Weighted clusters for the spin-1/2 Heisenberg model on a four-coordinated hexagonal net, J = (1, 0.8)

Spins 1/2 sit on an infinite four-coordinated hexagonal net. Its 3D cell has six sites (A1 to A6), and A3(0,0,−2) is A3 shifted by (0,0,−2) cells. Each cell's twelve bonds form two symmetry classes:
class 1, J₁ = 1: A1–A2, A1–A3(0,0,−2), A2–A3, A4–A5, A4–A6(0,0,2), A5–A6 (making chains)
class 2, J₂ = 0.8: A1–A6(0,−1,0), A1–A6(0,−1,1), A2–A5(1,0,0), A2–A5(1,0,1), A3–A4, A3–A4(0,0,1) (making chains)
H = Σ J Sᵢ·Sⱼ counts each bond once, with ħ = 1. Bound the ground-state energy per site, e.

Bounds are rounded outwards (lower ones down, upper ones up), and a tiny safety margin can shift even round values. Unless stated otherwise, gaps and percentages come from the printed numbers.

Let c₁, c₂ be the means of ⟨S·S⟩ over each class. Then e = c₁ + 0.8 c₂. Adding angular momenta shows 2c₁ + c₂ ≥ −5/4 on a three-arm star (A1, A2, A6(0,−1,0), A3(0,0,−2)) and 2c₁ + 2c₂ ≥ −3/2 on a four-arm star (A1, A2, A6(0,−1,0), A3(0,0,−2), A6(0,−1,1)). Multiplying by 0.2 and 0.3 and summing gives e ≥ −0.7000.

Any state bounds e from above. These repeat a unit along the given cell vectors, perhaps with commuting or disjoint gates on top, so that interval arithmetic can evaluate them on the infinite lattice.
optimized unit | repeated by | e ≤
24 unentangled spins | (1,0,0) (0,1,0) (0,0,4) | −0.3914
24 spins with 48 commuting gates exp(−iθSᶻSᶻ), one a bond, in local axes | (1,0,0) (0,1,0) (0,0,4) | −0.5228
two 12-site clusters | (1,0,0) (0,1,0) (0,0,4) | −0.4905
two 12-site clusters joined by three 4-site and four 3-site gates | (1,0,0) (0,1,0) (0,0,4) | −0.5253

For Anderson's cluster bound, spread one cell's total couplings, 6 for c₁ and 4.8 for c₂, over the matching terms in a cluster, to make an operator W. Averaged over its symmetry copies, ⟨W⟩ = 6e in the ground state, so e ≥ λ/6 for its lowest eigenvalue λ. The weights can be tuned, and other terms added with weights that cancel over equivalent places, since neither changes that average. These are five of 46 clusters tried with tuned weights, each the best trade-off of bound and simplicity in its size range, except V, picked as a weaker contrast:
I, A1 with its four neighbours: A1, A6(0,−1,0), A6(0,−1,1), A2, A3(0,0,−2)
II, A1 with its four neighbours and two further sites: A1, A6(0,−1,0), A6(0,−1,1), A2, A3(0,0,−2), A3, A2(0,0,−2)
III, a hexagon with four of its twelve neighbours and one further site: A1, A2, A5(1,0,0), A2(0,0,−1), A1(0,0,−1), A6(0,−1,0), A3(0,0,−1), A3(0,0,−2), A4(0,0,−1), A5(1,0,−1), A6(0,−1,1)
IV, A1 with its four neighbours and eight further sites: A1, A6(0,−1,0), A6(0,−1,1), A2, A3(0,0,−2), A1(0,0,1), A1(0,0,−1), A3, A2(0,0,−2), A4(0,0,−1), A5(1,0,0), A2(0,0,−1), A3(0,0,−1)
V, a class-1 bond with its six neighbours and five further sites: A1, A2, A5(1,0,0), A6(0,−1,1), A1(0,0,1), A2(0,0,−1), A3(0,0,−1), A3, A3(0,0,−2), A6(0,−1,0), A5(1,0,1), A1(0,0,2), A2(0,0,−2)

The table has certified lower bounds on e, with the number of free weights in brackets. The gap is from a row's best bound to the best trial state's energy, relative to that energy's magnitude, 0.5253.
cluster | sites | bonds by class | equal weights | tuned weights | added pair terms | added four-site terms | gap | seconds
I | 5 | 2+2 | −0.6785 | none free | none free | none free | 29% | <0.1
II | 7 | 4+2 | −0.8145 | −0.6777 (1) | −0.6776 (2) | none free | 29% | 0.1
III | 11 | 4+8 | −0.6914 | −0.6635 (4) | −0.6295 (17) | not run | 20% | 0.6
IV | 13 | 7+8 | −0.7023 | −0.6537 (6) | −0.6280 (26) | not run | 20% | 3
V | 13 | 7+6 | −0.7606 | −0.6570 (5) | −0.6226 (23) | not run | 19% | 3
On V, tuned weights close 44% of the gap from −0.7606 and added pair terms 15%.

Number the sites of IV from 1 to 13. Each row's terms share its weight evenly.
for | terms | equal weight | mean in a ground state of that W | tuned weight
c₁ | 1–4, 1–5 | 12/7 | −0.287 | 4.04
c₁ | 4–8, 5–9 | 12/7 | −0.580 | 0.83
c₁ | 6–13, 7–12 | 12/7 | −0.443 | 0.53
c₁ | 12–13 | 6/7 | −0.185 | 0.6
c₂ | 1–2, 1–3 | 1.2 | −0.331 | 2.72
c₂ | 2–7, 3–6 | 1.2 | −0.450 | 0.61
c₂ | 4–11, 5–10 | 1.2 | −0.262 | 0.97
c₂ | 10–13, 11–12 | 1.2 | −0.464 | 0.5
Equal weights let c₁ be −0.580 on 4–8 but −0.185 on the equivalent 12–13. Tuning gives these two terms the weights 0.42 and 0.60, and both means become −0.394 in a mixture of the tuned W's lowest states. For total Sᶻ = 1/2, 3/2, 5/2, 7/2, 9/2, W's lowest levels are −3.9222, −3.9222, −3.5895, −3.1560, −2.5677, and no other sector goes below the least of them. With these rounded weights, interval Cholesky factorization proves W ≥ −3.9223, so e ≥ −0.6538. The table's −0.6537 comes from a separate certificate, with the weights tuned to seven decimals.

That optimum still tells apart operators that the lattice makes equivalent. Added terms equalize the sets (a), (b) and (c) in turn, each the best of up to four tried, using nine of the 20 further free weights.
set | added terms | mean just before its turn | weight
(a) | S·S on 1–6, 1–7 | 0.114 | −0.6
(a) | S·S on 2–3 | 0.212 | 0.72
(a) | S·S on 4–12, 5–13 | 0.087 | 0.07
(a) | S·S on 8–13, 9–12 | −0.009 | −0.19
(b) | S·S on 1–10, 1–11 | 0.161 | −0.26
(b) | S·S on 2–5, 3–4 | 0.180 | 0.87
(b) | S·S on 2–12, 3–13 | 0.125 | −0.19
(b) | S·S on 10–12, 11–13 | 0.092 | −0.42
(c) | S·S on 1–12, 1–13 | −0.024 | 0.47
(c) | S·S on 4–6, 5–7 | −0.054 | −0.4
(c) | S·S on 4–13, 5–12 | −0.037 | −0.05
(c) | S·S on 6–8, 7–9 | −0.023 | −0.02
The eight earlier weights are now 5.31, 0.64, 0.01, 0.04, 4.25, 0.04, 0.47, 0.04. With this rounding, W ≥ −3.7891, so e ≥ −0.6316, a gain of 0.0222. With unrounded weights, the three steps bring 78%, 17% and 5% of the gain. The table's −0.6280 comes from a separate certificate, with all 26 free weights tuned to seven decimals.

The best lower bound is the table's entry for V with added pair terms, whose certificate isn't printed. So −0.6226 ≤ e ≤ −0.5253, which is 0.1339 to 0.2312 below the unentangled state's −0.3914. Diagonalizing 18 sites with periods (1,0,0) (0,1,0) (0,0,3) gives an uncertified −0.5381.
uncertified mean | optimum of cluster V | best trial state | difference × coefficient in e
c₁ | −0.3796 | −0.3839 | −0.0043
c₂ | −0.3037 | −0.1768 | 0.1015
The last column adds up to 0.0972, which differs from cluster V's gap of 0.0973 owing to rounding.

Retuning cluster IV, without added terms, at other values of J₂ gives these bounds, beside its uncertified means:
J₂ | e ≥ | c₁ | c₂
0.2 | −0.4961 | −0.46 | −0.19
0.4 | −0.5396 | −0.44 | −0.24
0.6 | −0.5925 | −0.42 | −0.29
1 | −0.7219 | −0.37 | −0.36
1.2 | −0.7957 | −0.34 | −0.38
1.6 | −0.9550 | −0.30 | −0.41
Used as a trial state at another J₂, the original ground state has energy e + (c₂)(J₂ − 0.8), which can't be below that row's bound. Since e ≤ −0.5253, J₂ = 1.6 gives c₂ ≥ (−0.9550 + 0.5253)/0.8 ≥ −0.538 and J₂ = 0.2 gives c₂ ≤ (−0.4961 + 0.5253)/(−0.6) ≤ −0.048.